A Delsarte–Yudin test of a cyclic code of length 28 and dimension 13 over GF(2) as a ground state of −r on S²⁷

N = 8192 classical particles lie on the unit sphere in ℝ²⁸, and r is the chord between two. The energy E sums −r over all 33550336 pairs, and E₀ is its minimum. The candidate is the sequences of length 28 over GF(2) that obey the linear recurrence with characteristic polynomial z¹³ + z¹¹ + z⁷ + z⁶ + z⁴ + 1, with each symbol replaced by ±1 and the whole vector normalized.

Bounds are rounded outwards (lower ones down, upper ones up). Unlike other decimals, differences from a bound (also as percentages) use its printed value.

Words that differ in w places have the inner product 1 − (1/14)w. The code is linear, and listing it gives each word's partners as 7 at w = 4, 357 at w = 8, 3731 at w = 12, 3731 at w = 16, 357 at w = 20, 7 at w = 24, 1 at w = 28.

With t = x·y = 1 − r²/2, a pair has f(t) = −(2 − 2t)^(1/2). The zonal polynomials of S²⁷ are P₁ = t, P₂ = (28t² − 1)/27, P₃ = (10t³ − t)/9, P₄ = (320t⁴ − 60t² + 1)/261, P₅ = (1088t⁵ − 320t³ + 15t)/783, P₆ = (13056t⁶ − 5440t⁴ + 480t² − 5)/8091, P₇ = (15504t⁷ − 8568t⁵ + 1190t³ − 35t)/8091, … Decimals are calculated from unrounded values, and then rounded.
t | partners n | f | P₂ | P₃ | P₄ | P₅
−1 | 1 | −2 | 1 | −1 | 1 | −1
−5/7 | 7 | −1.8516402 | 31/63 | −335/1029 | 42967/208887 | −0.12311
−3/7 | 357 | −1.69030851 | 29/189 | −41/1029 | 1861/626661 | 5659/1462209
−1/7 | 3731 | −1.51185789 | −1/63 | 13/1029 | −73/208887 | −7141/4386627
1/7 | 3731 | −1.30930734 | −1/63 | −13/1029 | −73/208887 | 7141/4386627
3/7 | 357 | −1.06904497 | 29/189 | 41/1029 | 1861/626661 | −5659/1462209
5/7 | 7 | −0.755928946 | 31/63 | 335/1029 | 42967/208887 | 0.12311
So E/N = ½ Σ n f = −5765.5548. The candidate's structure factors S_k = 1 + Σ n P_k are S₁ = 0, S₂ = 0, S₃ = 0, S₄ = 131072/29841, S₅ = 0, S₆ = 3.6837, S₇ = 0, S₈ = 1.5642, so it's a 3-design. Any configuration's S_k are sums of squares, and for h = Σ c_k P_k,
2E/N = 8192c₀ − h(1) + Σ n (f − h) + Σ_(k≥1) c_k S_k.
A bound needs h ≤ f and c₁, c₂, … ≥ 0.

In an ideal 7-design, the 8191 partners would have Σt = −1, Σt² = 2041/7, Σt³ = −1, Σt⁴ = 989/35, Σt⁵ = −1, Σt⁶ = 25/7, Σt⁷ = −1. Gauss quadrature puts them at the roots of 33120t⁴ + 32480t³ − 3165t² − 3045t + 2, that is at −0.9826, −0.3053, 0.0007, 0.3066, with weights 1.14, 1559.85, 5087.35, 1542.66. Let h touch f nearby. The divided differences of f at −29/30, −29/30, −7/23, −7/23, 0, 0, 4/13, 4/13 start, order by order, with −1.9832633, 0.504219484, 0.0778804708, 0.0268000949, 0.0143348406, 0.00907195035, 0.0082704224, 0.0082936055.
Newton's products expand as
t + 29/30 = 29/30 + P₁
(t + 29/30)² = 1528/1575 + (29/15) P₁ + (27/28) P₂
(t + 29/30)²(t + 7/23) = 52789/144900 + (33593/20700) P₁ + (1737/805) P₂ + (9/10) P₃
(t + 29/30)²(t + 7/23)² = 321533/1904400 + (119272/119025) P₁ + (1951779/846400) P₂ + (2631/1150) P₃ + (261/320) P₄
(t + 29/30)²(t + 7/23)²t = 29818/833175 + 0.322568709 P₁ + (6995829/5924800) P₂ + 2.24820116 P₃ + (76299/36800) P₄ + (783/1088) P₅
(t + 29/30)²(t + 7/23)²t² = 0.011520311 + 0.114506432 P₁ + 0.521817257 P₂ + (6052177/4496500) P₃ + (9045419/4232000) P₄ + (228897/125120) P₅ + (2697/4352) P₆
(t + 29/30)²(t + 7/23)²t²(t − 4/13) = 0.000544804354 + 0.0110753797 P₁ + 0.076042926 P₂ + 0.324340474 P₃ + 0.816218668 P₄ + 1.42088049 P₅ + (9008879/6506240) P₆ + (2697/5168) P₇
So h = −1.40768637 + 0.716610722 P₁ + 0.181641329 P₂ + 0.0911330114 P₃ + 0.0549475971 P₄ + 0.0334430989 P₅ + 0.0166090639 P₆ + 0.00432814513 P₇. The slack f − h = (t + 29/30)²(t + 7/23)²t²(t − 4/13)² f⁽⁸⁾(ξ)/40320 is nonnegative, like every derivative of f. Hence E₀/N ≥ (8192c₀ − h(1))/2 ≈ (8192 × (−1.40768637) − (−0.3089734))/2, and
−5765.729 ≤ E₀/N ≤ −5765.554.

These bounds differ by 0.175, which is 45% of the 0.385 saved over random positions. Of the slack, under 0.1% comes from t = −1, under 0.1% from t = −5/7, 0.2% from t = −3/7, 0.5% from t = −1/7, 1.1% from t = 1/7, 3.0% from t = 3/7, 8.3% from t = 5/7, 69.3% from S₄ and 17.6% from S₆.

Lower degrees give −5793 (degree 1, contacts at −0.0001), −5774.3 (degree 2, contacts at −1, 0.035), −5766.25 (degree 3, contacts at −0.19, 0.187), −5765.93 (degree 4, contacts at −1, −0.155, 0.215), −5765.74 (degree 5, contacts at −0.328, −0.017, 0.296) and −5765.73 (degree 6).